Rotational levels of ⁷Li²⁰⁹Bi up to J = 60

For the ³Σ⁻ state of ⁷Li²⁰⁹Bi, with electron spin ignored, let ρ = r/(2.713 Å) > 0 be the scaled bond length and z = 1 − 1/ρ. At rotational quantum number J, in cm⁻¹,

H_J = 0.3374(−d²/dρ² + J(J + 1)/ρ²) + V, V = 99400z² − 73000z³ − 116000z⁴ + 3000z⁵ + 1300000z⁶.

The constant B = 0.3374 belongs to the reduced mass 6.7881 u. V was fitted to CCSD(T)/def2-TZVPP energies from 2.29 to 3.37 Å (rms error 2 cm⁻¹ about its unrounded minimum) and made to keep a single well outside that range; the rounded numbers define H_J.

Bound the lowest eigenvalue E(J) for J ≤ 60, and the rotational constant B₀ = 0.3374⟨1/ρ²⟩ of the J = 0 state. All claims are about this model, not about experiment.

Bounds, including the coefficients of linear ones, the range of B₀'s percentage change and any figure marked "at least", are rounded outwards (lower ones down, upper ones up). Gaps and percentages come from the printed numbers.

By Sturm's theorem V ≥ 77820(z − 0.0003)² − 0.04 for all z < 1. The right side is Kratzer's potential, 77820/ρ² − 155593.3/ρ + 77773.28. Its 1/ρ² term joins the centrifugal one, leaving a Coulomb problem at any J. With g = 77820/0.3374 = 230646.117 and n = ½ + √(g + (J + ½)²),

E(J) ≥ 77820·0.9997²·(1 − g/n²) − 0.04.

At J = 0, n = 480.756564 and E ≥ 161.7; at J = 60, n = 484.552030 and E ≥ 1372.8. The curve 77700(z − 8×10⁻⁵)² − 1, also under V and with its own g = 230290.456, gives a lower bound β on the next level when n is raised by 1.

Trial functions ρ^p exp(−bρ) have rational moments. For J = 0 take p = 541.55 and b = 540, so that (1083.1 − k)⟨zᵏ⁺¹⟩ = (3.1 − 2k)⟨zᵏ⟩ + k⟨zᵏ⁻¹⟩ and ⟨z⟩ = 0.00286, ⟨z²⟩ = 0.000927039, ⟨z³⟩ = 4.523×10⁻⁶, ⟨z⁴⟩ = 2.563×10⁻⁶, ⟨z⁵⟩ = 5.13×10⁻⁹ and ⟨z⁶⟩ = 1.19×10⁻⁸. The kinetic energy is 0.3374·540²/1082.1 = 90.9212 and ⟨V⟩ = 92.1476 − 0.3302 − 0.2973 + 2×10⁻⁵ + 0.0154. The sum ε, rounded up below, is an upper bound, and with the variance σ² Temple's lower bound is ε − σ²/(β − ε).

J | Kratzer's bound | p | b | ε | σ² | β | Temple's bound
0 | 161.7 | 541.55 | 540 | 182.457 | 24.9 | 482.4 | 182.373
15 | 242.3 | 542 | 540 | 262.979 | 24.8 | 562.6 | 262.895
30 | 473.0 | 540.3 | 537 | 493.742 | 25.6 | 792 | 493.655
45 | 851.3 | 539.36 | 534 | 872.611 | 25.9 | 1168.1 | 872.523
60 | 1372.8 | 537.26 | 529 | 1396.077 | 26.9 | 1686.5 | 1395.984

At J = 60 the gap between the bounds, relative to the rotational energy 1214, is 1.9% with Kratzer's curve (200 ms) and 0.0077% with Temple's (80 ms, given β). Mixing in the powers ρ^(p−2) to ρ^(p+2) gives [1396.051237, 1396.051266], or 2.4×10⁻⁶% (4 ms, given β, p and b), and with ρ^(p−4) to ρ^(p+4) the gap is 8.2×10⁻⁸% (6 ms). Those nine functions give 182.433852 ≤ E(0) ≤ 182.433853, 262.954972 ≤ E(15) ≤ 262.954973, 493.716922 ≤ E(30) ≤ 493.716923, 872.586312 ≤ E(45) ≤ 872.586313 and 1396.051261 ≤ E(60) ≤ 1396.051262.

H_J is linear in λ = J(J + 1), so E is a minimum of linear functions and concave in λ. It lies above the chord from λ = 0 to 3660, and below the line given by the J = 0 trial function, whose ⟨1/ρ²⟩ is 1080²/(1083.1·1082.1). For all 61 values of J at once,

182.433 + 0.331589λ ≤ E(J) ≤ 182.457 + 0.335782λ.

At J = 30 (λ = 930) this reads 490.81077 ≤ E ≤ 494.73426. The chord loses 2.9 there, against 21 for Kratzer's curve.

B₀ is the slope at λ = 0, so it lies between the slopes of the chords on either side. The operator is just as well defined for the unphysical λ = ±¼. Thirteen functions give E ≥ 182.349907072 at λ = −¼, E ≤ 182.433852209 at 0 and E ≥ 182.517797201 at ¼, so 0.33577996 ≤ B₀ ≤ 0.33578055. Zero-point motion thus changes the rotational constant of ⁷Li²⁰⁹Bi by −0.4802% to −0.4799%. Dunham's first-order estimate, with ω = 2√(0.3374·99400) and a₁ = −73000/99400 − 2, is B + 3B²(1 + a₁)/ω = 0.33578279, too high by at least 2.2×10⁻⁶.

Concavity also makes the rigid rotor E(0) + B₀λ an upper bound. Its certified excess, beside the usual centrifugal estimate (0.3374²/99400)λ², is:

J | excess | estimate
15 | [0.06606, 0.06622] | 0.0659669
30 | [0.99229, 0.99285] | 0.99053
45 | [4.9120, 4.9133] | 4.90732
60 | [15.3372, 15.3395] | 15.34143

At J = 60 the estimate is too high by at least 0.0019.

Gaps and ratios use the printed bounds unless stated. Intermediate decimals and uncertified values are each rounded from full precision.